The best shape of cluster for the periodic Anderson model on the tetragonal lattice of chains at n = 6/5

Spin-½ electrons move on an infinite three-dimensional lattice. Each site i also has a second orbital, labelled i′. The bond vectors, in the lattice basis, are of two types:
  α (chains): (1,0,0), with t = 1
  β (between chains): (0,1,0), (0,0,1), with t = 0.3
Each site has six bonds.

  H = −Σ_bonds t T_ij + Σ_sites [U₂ d_i′ − v T_ii′],

with T_ij = Σ_σ (c†_iσ c_jσ + h.c.), n_i = n_i↑ + n_i↓ and d_i = n_i↑ n_i↓. Here U₂ = 2 and v = 0.5. There are n = 6/5 electrons per site, and e is the ground-state energy per site.

Which of these clusters of four sites gives the highest lower bound on e? Sites are named by position, so 100 is the site at (1,0,0).
  (a) 000 001 010 101
  (b) 010 100 110 200
  (c) 010 100 110 210
  (d) 000 001 100 101

Bounds are rounded outwards (lower ones down, upper ones up). Gaps come from the printed numbers.

Averaging a ground state over the lattice's symmetries keeps its energy and gives equivalent terms equal means. So if a cluster operator h has the same total coefficient, for each type of term, as one cell of H − μ Σ (n_i + n_i′), then e − 1.2μ = ⟨h⟩, which is at least the lowest level λ of h over all sectors of particle number and Sᶻ. Each bound has its own best μ, and a cluster's means refer to a mixture of the lowest states of h with the right density. A cell has one α bond and two β bonds, so with the sites numbered as listed, equal weights are:
cluster | bonds | shape | weight of a bond (α, β) | of a site
(a) | α 24, β 12 13 | path | 1, 1 | 1/4
(b) | α 13 24, β 23 | path | 1/2, 2 | 1/4
(c) | α 13 34, β 23 | star | 1/2, 2 | 1/4
(d) | α 13 24, β 12 34 | 4-ring | 1/2, 1 | 1/4

Upper bounds come from trial states. Uncorrelated sites, filled at random so as to minimize just the on-site terms, have energy about −0.5604. A Hartree–Fock state with no appreciable local spins and about equal densities on all sites gives e ≤ −1.5789. Separate rods holding 1/2 of the bonds, in matrix-product states of bond dimension 120, give e ≤ −1.5251. A gap is the distance from a lower bound to −1.5789, relative to the energy −0.5604 + 1.5789 = 1.0185 gained over the uncorrelated sites.

Each bound is at its best μ. N lists the particle numbers in one optimal mixture, with uncertified probabilities.
cluster | equal weights | optimized weights | gap | N | seconds
(a) | −2.8183 | −2.5157 | 92% | 4 (0.203), 5 (0.794), others (0.003) | 38
(b) | −2.4910 | −2.4765 | 88% | 4 (0.20), 5 (0.80) | 7
(c) | −2.2141 | −2.0859 | 50% | 4 (0.20), 5 (0.80) | 11
(d) | −2.1961 | −2.1961 | 61% | 4 (0.20), 5 (0.80) | 4

Cluster (c) is best after optimization, while with equal weights (d) is best. More bonds do not settle it: (d) has 4, against 3 in (c). Reweighting helps (a) most, by 0.3026.

The weights of (a), at μ = −0.1, round to
  h = −0.39 T_22′ − 0.11 T_44′ − T_24 − 0.6 T_12 + 1.67 d_2′ + 0.33 d_4′ + 0.03 n_2 + 0.07 n_4 − 0.04 n_2′ + 0.14 n_4′.
With 0, 1, 2, … electrons the lowest levels are about 0.00, −1.20, −2.391, −2.396, −2.396, −2.396, −2.396, −2.396, −2.396, −2.396, −2.396, −2.396, −2.22, −1.75, −0.77, 0.61, 2.40. The proved minimum gives e ≥ −2.3962 − 0.1 × 1.2 = −2.5162. A separate certificate, not shown, has less rounded coefficients, and its own minimum over all particle numbers gives −2.5157.

For (c), at μ = −0.09, h is the sum over rows of the coefficient times the average of the operators.
operators | equal share | mean at equal shares (uncertified) | optimized coefficient, rounded
T_ii′, total −0.5:
  T_11′, T_44′ | 1/2 | 0.94 | −0.01
  T_22′ | 1/4 | 1.04 | −0.08
  T_33′ | 1/4 | 0.26 | −0.41
d_i′, total 2:
  d_1′, d_4′ | 1/2 | 0.004 | 0.03
  d_2′ | 1/4 | 0.01 | 0.2
  d_3′ | 1/4 | 0.00005 | 1.77
n_i, total 0.09:
  n_1, n_4 | 1/2 | 0.76 | 0.01
  n_2 | 1/4 | 1.00 | 0.04
  n_3 | 1/4 | 0.99 | 0.04
n_i′, total 0.09:
  n_1′, n_4′ | 1/2 | 0.42 | 0.02
  n_2′ | 1/4 | 0.42 | 0.13
  n_3′ | 1/4 | 0.02 | −0.06
The terms that leave no choice add −(T_13 + T_34)/2 − 0.6 T_23.
The levels are about 0.00, −0.99, −1.977, −1.981, −1.981, −1.980, −1.978, −1.976, −1.964, −1.950, −1.92, −1.90, −1.73, −1.38, −0.63, 0.52, 2.36. The proved minimum gives e ≥ −1.9813 − 0.09 × 1.2 = −2.0893. A separate certificate with less rounded coefficients gives −2.0859. Equal weights let ⟨T_22′⟩ exceed ⟨T_33′⟩ by 0.78, and the optimum brings both to about 0.78.

The gap 0.5070 of (c) splits among the terms of H by the difference of their uncertified means:
term | coefficient per site | mean in the bound | in the best trial state | part of the gap
T_ii′ | −0.5 | 0.7832 | 0.7813 | 0.0010
T_ij on α bonds | −1 | 1.0039 | 1.0897 | −0.0858
T_ij on β bonds | −0.6 | 1.1598 | 0.2060 | 0.5723
d_i′ | 2 | 0.0028 | 0.0125 | 0.0194
These approximate parts add up to 0.5069.

Two shapes can share H, each adding its own λ. Pairing (c) with (d) gives −2.0306. No other pair was tried.

Result: −2.0306 ≤ e ≤ −1.5789, a gap of 44%. The lower bound comes from pairing (c) with (d), by a separate certificate that is not shown.

With U₂ tripled, the optimized bounds become (a) −2.5118, (b) −2.4729, (c) −2.0805 and (d) −2.1913, so the lead is unchanged.